Free energy of the hard-core lattice gas on the rutile net

The infinite rutile net has sites A to F in each cell (x,y,z). The bonds are A–B(1,0,0), A–C(0,−1,0), A–D, A–D(0,0,−1), A–E, A–E(0,0,−1), B–F, B–F(0,0,−1), C–F, C–F(0,0,−1), D–F(1,−1,0), E–F and their translates, where a bare letter means cell 0. Each site holds n = 0 or 1 particles. The Boltzmann weight has a factor (1 − nᵢnⱼ) for each bond and 2^nᵢ for each site. Z sums these weights on a box of N sites with free boundaries. Bound p = lim (ln Z)/N, which is −βf per site.

Bounds are rounded outwards (lower ones down, upper ones up). Gaps and percentages come from the printed numbers.

Give the states 0, 1 independent probabilities (1, 0) on A and F; (1/3, 2/3) on B, C, D and E, which breaks no exclusion. By Gibbs–Bogoliubov, p is at least any state's entropy plus its mean log weight, here 0.42434 + (4/9) ln 2, so p ≥ 0.7324.

Order the sites by z, then y, then x, then letter, and write the weight as a product of one factor W per site, which depends on that site and on a few earlier ones, its shield. Summing over the last site turns its W into a number R(shield), and so on backwards, so each site multiplies Z by between min R and max R. Moving a positive factor from some sites in one W to their translates in another leaves p unchanged, and can make R more even. Each site is numbered 0, and its shield 1, 2, … is the first k of its list, but always includes those before the semicolon, with which it interacts.
A: C(0,−1,0), E(0,0,−1), D(0,0,−1); F(1,−1,0), F(1,0,−1), F(0,−1,0), F(0,0,−1), A(−1,0,0), D(0,1,−1), E(0,1,−1)
B: A(−1,0,0), F(0,0,−1); A, D(−1,0,0), E(−1,0,0), D(0,1,−1), E(0,1,−1), C(−1,0,0), D(−1,1,−1), E(−1,1,−1)
C: F(0,0,−1); B, D(0,1,−1), E(0,1,−1), A, F(1,1,−1), D(−1,0,0), E(−1,0,0), C(−1,0,0), D(−1,1,−1)
D: A, F(1,−1,0); F(0,−1,0), C, B, F(1,0,−1), D(−1,0,0), E(−1,0,0), D(0,−1,0), E(0,−1,0)
E: A; D, C, B, F(0,−1,0), D(−1,0,0), E(−1,0,0), C(−1,0,0), D(−1,1,−1), E(−1,1,−1)
F: E, C, B; D(−1,0,0), E(−1,0,0), C(−1,0,0), D(−1,1,−1), E(−1,1,−1), F(−1,0,0), F(0,1,−1)
States that break an exclusion within the shield cannot occur, and are left out.

With nothing moved, only the sites that interact with site 0 matter.
A: W = (1 − n₀n₁)(1 − n₀n₂)(1 − n₀n₃) · 2^n₀, so R(000) = 1 + 2 = 3, and otherwise R = 1.
B: W = (1 − n₀n₁)(1 − n₀n₂) · 2^n₀, so R(00) = 1 + 2 = 3, R(01) = R(10) = R(11) = 1.
C: W = (1 − n₀n₁) · 2^n₀, so R(0) = 1 + 2 = 3, R(1) = 1.
D: W = (1 − n₀n₁)(1 − n₀n₂) · 2^n₀, so R(00) = 1 + 2 = 3, R(01) = R(10) = R(11) = 1.
E: W = (1 − n₀n₁) · 2^n₀, so R(0) = 1 + 2 = 3, R(1) = 1.
F: W = (1 − n₀n₁)(1 − n₀n₂)(1 − n₀n₃) · 2^n₀, so R(000) = 1 + 2 = 3, and otherwise R = 1.
Hence 1 × 1 × 1 × 1 × 1 × 1 ≤ e^(6p) ≤ 3 × 3 × 3 × 3 × 3 × 3, and 0.000 ≤ p ≤ 1.099.

At k = 1, move factors from 1 of B to 0 of A; 2 of B to 0 of F; 1 of C to 0 of F; 1 of D to 0 of A; 2 of D to 0 of F; 1 of E to 0 of A and 3 of F to 0 of B.
A: W = (1 − n₀n₁)(1 − n₀n₂)(1 − n₀n₃) · 2^n₀ · (3/5)^(2n₀) · (1/3)^n₀, so R(000) = 1 + 6/25 = 31/25, and otherwise R = 1.
B: W = (1 − n₀n₁)(1 − n₀n₂) · 2^n₀ · (5/3)^(n₁ + n₂) · (4/5)^n₀, so R(00) = 1 + 8/5 = 13/5, R(01) = R(10) = 5/3, R(11) = 25/9.
C: W = (1 − n₀n₁) · 2^n₀ · 3^n₁, and R = 1 + 2 = 3 always.
D: W = (1 − n₀n₁)(1 − n₀n₂) · 2^n₀ · (5/3)^(n₁ + n₂), so R(00) = 1 + 2 = 3, R(01) = R(10) = 5/3, R(11) = 25/9.
E: W = (1 − n₀n₁) · 2^n₀ · 3^n₁, and R = 1 + 2 = 3 always.
F: W = (1 − n₀n₁)(1 − n₀n₂)(1 − n₀n₃) · 2^n₀ · (3/5)^(2n₀) · (1/3)^n₀ · (5/4)^n₃, so R(000) = 1 + 6/25 = 31/25, R(010) = R(100) = R(110) = 1, and otherwise R = 5/4.
Hence 1 × 5/3 × 3 × 5/3 × 3 × 1 ≤ e^(6p) ≤ 31/25 × 25/9 × 3 × 3 × 3 × 5/4, and 0.536 ≤ p ≤ 0.793.

At k = 4, move factors from 1 of A to 0 of C; 3 of A to 0 of D; 2 of A to 0 of E; 1 of B to 0 of A; 2 of B to 0 of F; 1 of C to 0 of F; 1 of D to 0 of A; 2 of D to 0 of F; 1 of E to 0 of A and 1,2 of D to 0,4 of A.
A: W = (1 − n₀n₁)(1 − n₀n₂)(1 − n₀n₃) · 2^n₀ · (9/8)^(n₁ + n₂ + n₃) · (4/7)^n₀ · (4/11)^(2n₀ − n₀n₄), so R(0000) = 1 + 128/847 = 975/847, R(0001) = 1 + 32/77 = 109/77, R(0110) = R(0111) = R(1010) = R(1011) = R(1100) = R(1101) = 81/64, R(1110) = R(1111) = 729/512, and otherwise R = 9/8.
B: With the exclusion already obeyed on 1–4, W = (1 − n₀n₁)(1 − n₀n₂) · 2^n₀ · (7/4)^(n₁ + n₂), so R(0000) = R(0001) = R(0010) = R(0011) = 1 + 2 = 3, R(1100) = R(1110) = 49/16, and otherwise R = 7/4.
C: With the exclusion already obeyed on 1–2, W = (1 − n₀n₁) · 2^n₀ · (8/9)^n₀ · (11/4)^n₁, so R(1000) = R(1001) = R(1010) = R(1011) = 11/4, and otherwise R = 25/9.
D: W = (1 − n₀n₁)(1 − n₀n₂) · 2^n₀ · (8/9)^n₀ · (11/4)^(n₁ − n₁n₂ + n₂), so R(0000) = R(0001) = R(0010) = R(0011) = 1 + 16/9 = 25/9, and otherwise R = 11/4.
E: With the exclusion already obeyed on 1–2, W = (1 − n₀n₁) · 2^n₀ · (8/9)^n₀ · (11/4)^n₁, so R(1000) = R(1001) = R(1010) = R(1011) = 11/4, and otherwise R = 25/9.
F: W = (1 − n₀n₁)(1 − n₀n₂)(1 − n₀n₃) · 2^n₀ · (4/7)^n₀ · (4/11)^(2n₀), so R(0000) = R(0001) = 1 + 128/847 = 975/847, and otherwise R = 1.
Hence 9/8 × 7/4 × 11/4 × 11/4 × 11/4 × 1 ≤ e^(6p) ≤ 729/512 × 49/16 × 25/9 × 25/9 × 25/9 × 975/847, and 0.618 ≤ p ≤ 0.780.

Next, arbitrary moved factors are optimized for each side separately, the lower one by a local search. The upper bound is then the Markov entropy decomposition, which replaces the entropy per site by that of a site given its shield. Gaps are relative to Δ ≈ 0.733, the midpoint of the best bounds.
k | shield states | p ≥ | p ≤ | gap/Δ | time
1 | 28 | 0.732 | 0.759 | 3.7% | 0.2 s
2 | 30 | 0.732 | 0.743 | 1.5% | 0.3 s
3 | 44 | 0.732 | 0.743 | 1.5% | 0.3 s
4 | 84 | 0.7333 | 0.7346 | 0.18% | 0.4 s
6 | 300 | 0.73335 | 0.73366 | 0.042% | 0.8 s
8 | 1,088 | 0.73335 | 0.73348 | 0.018% | 2 s
10 | 3,408 | 0.733355 | 0.733388 | 0.0045% | 14 s

The table's lower bounds first beat the product state's at k = 4. The Bethe approximation, 0.733353, lies 0.00027% of Δ below the best lower bound. At k = 6, the upper bound is 1.099 with nothing moved, 0.7590 with one-site factors, 0.73615 with pairs, 0.73367 with triples and 0.73366 with four-site factors, as with all factors.

The local distribution that attains the k = 10 upper bound has, uncertified, ⟨nᵢ⟩ = 0.441, against 0.444 in the product state. With the weight 2^(nᵢ) changed to w^(nᵢ), the bounds on p are these.
w | product state ≥ | k = 6 ≥ | k = 6 ≤
5/4 | 0.540 | 0.5440 | 0.5451
3/2 | 0.610 | 0.61302 | 0.61370
5/3 | 0.653 | 0.65550 | 0.65602
2 | 0.732 | 0.73335 | 0.73366
5/2 | 0.835 | 0.83535 | 0.83579
3 | 0.924 | 0.92419 | 0.92453
5 | 1.194 | 1.194506 | 1.194553